Critical couplings of the well r²e^(−r) in two dimensions, from Birman–Schwinger traces

In the continuum in two dimensions, H = −∇² − g v(r) (ħ = 1, mass ½), with v(r) = r²e^(−r). Bound states with |m| = 1 appear at couplings g₁ < g₂ < …. Bound the first two from the sums Tₙ = Σⱼ gⱼ⁻ⁿ, then repeat for |m| = 2 and for |m| = 3.

Bounds are rounded outwards (lower ones down, upper ones up). Percentages come from the printed numbers.

At zero energy the radial function is r f, with f″ + 3f′/r = −g v f and f(0) = 1. It decays when the Jost function D(g) = f(∞) vanishes. Expanding f = Σ(−g)ⁿfₙ gives f₀ = 1 and fₙ₊₁(r) = ∫₀^r s v(s) [1 − (s/r)²] fₙ(s) ds/2, and these nested integrals were enclosed with piecewise Taylor polynomials in 0.2 s. With D = Σ(−g)ⁿdₙ:

d₁ = ∫ r v dr/2 = 3
d₂ ≈ 2.625000, d₃ ≈ 1.074931, d₄ ≈ 0.2538036, d₅ ≈ 0.03889879, d₆ ≈ 0.004177545

Decimals are shown rounded, and later steps use unrounded values. D is the determinant Π(1 − g/gⱼ) of a positive kernel, so T₁ = d₁, T₂ = d₁T₁ − 2d₂, and so on by Newton's identities:

T₂ ≈ 9.0000000 − 5.2500000 ≈ 3.7500000
T₃ ≈ 11.250000 − 7.8750000 + 3.2247942 ≈ 6.5997942
T₄ ≈ 19.799383 − 9.8437500 + 3.2247942 − 1.0152142 ≈ 12.165213
T₅ ≈ 22.635254, T₆ ≈ 42.206274

Positivity means Tₙ^(−1/n) < g₁ < Tₙ₋₁/Tₙ. By Bonferroni's inequalities, the first zero of D cut off at order n is a lower bound for odd n and an upper one for even n. A validated node count gives 0.53594373 < g₁ < 0.53594374, and brackets give each printed bound's relative error, from the middle of that interval.

n | Tₙ^(−1/n) | Tₙ₋₁/Tₙ | zero at order n
1 | 0.333 (38%) | none | 0.333 (38%)
2 | 0.516 (3.7%) | 0.801 (49%) | none
3 | 0.5331 (0.53%) | 0.569 (6.2%) | 0.518 (3.3%)
4 | 0.53545 (0.092%) | 0.5426 (1.2%) | 0.5377 (0.33%)
5 | 0.535849 (0.018%) | 0.5375 (0.29%) | 0.535846 (0.018%)
6 | 0.535924 (0.0037%) | 0.53631 (0.068%) | 0.5359480 (0.00080%)

Four traces also define a 2×2 Ritz problem, (T₁ − gT₂)(T₃ − gT₄) = (T₂ − gT₃)², or g² − 5.695881g + 2.781837 = 0. Its roots G₁ ≈ 0.53949 and G₂ ≈ 5.1564 give g₁ ≤ 0.5395, 1.9 times closer than T₃/T₄, and g₂ ≤ 5.16. Taking G₂⁻⁴ ≈ 0.00141 out of T₄ raises that trace's bound from 0.535451 to g₁ ≥ 0.535466, which removes 3.0% of its error. Taking G₁⁻² ≈ 3.4358 out of T₂ gives g₂ ≥ 1.78, which is 19% below the node count's g₂ ≈ 2.1966.

For |m| = 2, the kernel is [1 − (s/r)⁴]/4:
d₁ = ∫ r v dr/4 = 3/2 = 1.5
d₂ ≈ 0.8461381, d₃ ≈ 0.2531146, d₄ ≈ 0.04696352
T₂ ≈ 2.2500000 − 1.6922762 ≈ 0.5577238
T₃ ≈ 0.83658563 − 1.26920719 + 0.75934394 ≈ 0.3267224
T₄ ≈ 0.49008357 − 0.47191133 + 0.37967197 − 0.18785409 ≈ 0.2099901
Then g² − 12.80401g + 17.26574 = 0, so 1.4773 ≤ g₁ ≤ 1.532 and, from T₂, 2.75 ≤ g₂ ≤ 11.28.

For |m| = 3, the kernel is [1 − (s/r)⁶]/6:
d₁ = ∫ r v dr/6 = 1
d₂ ≈ 0.4132100, d₃ ≈ 0.09642966, d₄ ≈ 0.01458729
T₂ ≈ 1.000000 − 0.8264200 ≈ 0.1735800
T₃ ≈ 0.173580044 − 0.413209978 + 0.289288981 ≈ 0.04965905
T₄ ≈ 0.049659048 − 0.071725006 + 0.096429660 − 0.058349165 ≈ 0.01601454
Then g² − 23.56634g + 62.23734 = 0, so 2.811 ≤ g₁ ≤ 3.04 and, from T₃, 4.17 ≤ g₂ ≤ 20.6.

In these two cases node counts give g₁ ≈ 1.4871 and 2.8603, and g₂ ≈ 3.7454 and 5.7182, so g₂/g₁ goes from 4.10 to 2.52 and 2.00. Bargmann's 1/T₁ now falls short of g₁ by 55% and 65%, and T₂^(−1/2) by 10% and 16%. These intervals don't order the second |m| = 1 level and the first |m| = 3 level, which the node count puts at g ≈ 2.1966 and 2.8603.

Where the rounded working above lands on a short decimal, the bound is taken one unit further out, to allow for the digits not shown.